How much frustration a ferromagnet on a 1/3-depleted simple cubic lattice survives, J = (−1, −0.5, J₃)

Spins 1/2 sit on an infinite simple cubic lattice with 1/3 of its sites removed. Its 3D cell has six sites (A1 to A3, B1 to B3), and A2(0,0,−1) is A2 shifted by (0,0,−1) cells. Each cell's twelve bonds form three symmetry classes:
class 1, J₁ = −1: A1–A2(0,0,−1), A1–A3(1,0,−1), A2–A3 (making chains)
class 2, J₂ = −0.5: A1–B1, A1–B3, A2–B1(−1,0,0), A2–B2, A3–B2(−1,−1,0), A3–B3(0,−1,0) (making chains)
class 3, J₃ > 0: B1–B2, B1–B3(1,0,0), B2–B3 (making chains)
H = Σ J Sᵢ·Sⱼ counts each bond once, with ħ = 1. Bound J₃*, the largest J₃ at which the fully polarized state is a ground state.

Bounds are rounded outwards (lower ones down, upper ones up). Gaps and percentages come from the printed bounds.

Let p₁, p₂, p₃ average the singlet projector Π = 1/4 − S·S by class. A cell's energy exceeds the polarized state's by 3p₁ + 3p₂ − 3J₃p₃. Three spins obey aΠ₁₂ + bΠ₂₃ ≥ Π₁₃/(1/a + 1/b) for a, b > 0, like conductances in series. The path B1–A2(1,0,0)–A3(1,0,0)–A1(0,0,1)–A2–B2 spans a class-3 bond. Sharing each ferromagnetic coupling among that path's symmetry copies gives 1/3 to each of its three class-1 bonds and 1/2 to each of its two class-2 bonds. So J₃* ≥ 1/(3 × 3 + 2 × 2) = 1/13.

To test a magnon, tilt the spins by small angles proportional to u = 6, −4, 4, 10, −9, 10 on A1, A2, A3, B1, B2, B3, changing sign with each step along the first or third axis. A bond's Π is then proportional to (Δu)², and by class Σ(Δu)² is 2 × 2² + 8² = 72, 2 × 4² + 2 × 5² + 2 × 6² = 154 and 2 × 19² + 20² = 1122. So J₃* ≤ (72 + 0.5 × 154)/1122 = 149/1122 < 0.133.

Each of these optimized states lies below the polarized one for J₃ over its entry, by interval arithmetic.
state | J₃* ≤
one magnon, with Bloch phases (118°, −120°, −120°) per cell | 0.103
18 unentangled spins, repeated by (1,1,0) (1,0,1) (1,−1,−1), with p₃ = 0.14 | 0.111
one 16-site and one 2-site cluster, repeated by (1,1,0) (1,0,1) (1,−1,−1), with p₃ = 0.17 | 0.110
one 16-site and one 2-site cluster joined by four 4-site gates, repeated by (1,1,0) (1,0,1) (1,−1,−1), with p₃ = 0.18 | 0.110
A search for compact bound states of two, three or four magnons found none that beats one magnon.

Spread the coefficients of 3p₁ + 3p₂ − 3J₃p₃ over a cluster to make an operator W, perhaps with added terms whose weights cancel over equivalent places. If W ≥ 0, then summing its symmetry copies shows that no state lies below the polarized one, so J₃* ≥ J₃. Here are five of 32 clusters tried with tuned weights, each the best trade-off of bound and simplicity in its size range, except IV, picked as a weaker contrast:
I, a hexagon: A1, B3, B1(−1,0,0), A1(−1,0,0), A3(0,0,−1), A2(0,0,−1)
II, a hexagon with four of its twelve neighbours: A1, B3, B1(−1,0,0), A1(−1,0,0), A3(0,0,−1), A2(0,0,−1), A2, A3(0,1,0), B1, B3(−1,0,0)
III, a hexagon with six of its twelve neighbours: A1, B3, B1(−1,0,0), A1(−1,0,0), A3(0,0,−1), A2(0,0,−1), A2, A3(0,1,0), B2, B2(−1,0,0), A2(−1,0,−1), A3(1,0,−1)
IV, a decagon with two of its 18 neighbours: A1, B3, B2, A2, A3, B3(0,−1,0), A1(0,−1,0), A2(0,−1,−1), B2(0,−1,−1), A3(1,0,−1), B1, B1(−1,0,0)
V, a class-1 bond with its six neighbours and six further sites: A1, A2(0,0,−1), A3(0,0,−1), A3(1,0,−1), B3, B2(0,0,−1), B1, B1(−1,0,−1), A1(−1,0,0), A2(1,0,−1), B1(−1,0,0), B1(0,0,−1), B2(0,−1,−1), B3(0,−1,−1)
The table has the best J₃ at which a search by Newton's method certified each, to 0.001, with the number of free weights in brackets.
cluster | sites | equal weights | tuned weights | added pair terms | added four-site terms | gap relative to 0.103 | seconds
I | 6 | 0.076 | 0.076 (1) | none free | none free | 26% | 0.2
II | 10 | 0.047 | 0.076 (3) | 0.076 (5) | 0.076 (6) | 26% | 1
III | 12 | 0.033 | 0.076 (5) | 0.097 (11) | not run | 5.8% | 4
IV | 12 | 0.019 | 0.022 (5) | 0.022 (11) | not run | 79% | 2
V | 14 | 0.062 | 0.076 (6) | 0.076 (25) | not run | 26% | 10

At J₃ = 0.076, number the sites of I from 1 to 6 and share out these weights evenly:
Π, class 1, total 3: 2 over 1–6, 4–5; 1 over 5–6
Π, class 2, total 3: 3 over 1–2, 3–4
Π, class 3, total −0.228: −0.228 over 2–3
Interval Cholesky factorization proves W ≥ 0.0018 outside the polarized multiplet, where it vanishes, so J₃* ≥ 0.076.

The best lower bound is the table's entry for III with added pair terms, whose certificate isn't printed. So 0.097 ≤ J₃* ≤ 0.103. Cluster III closes 77% of the distance from 1/13 to 0.103. No state tried beats the single magnon's 0.103, but the bounds leave room for one.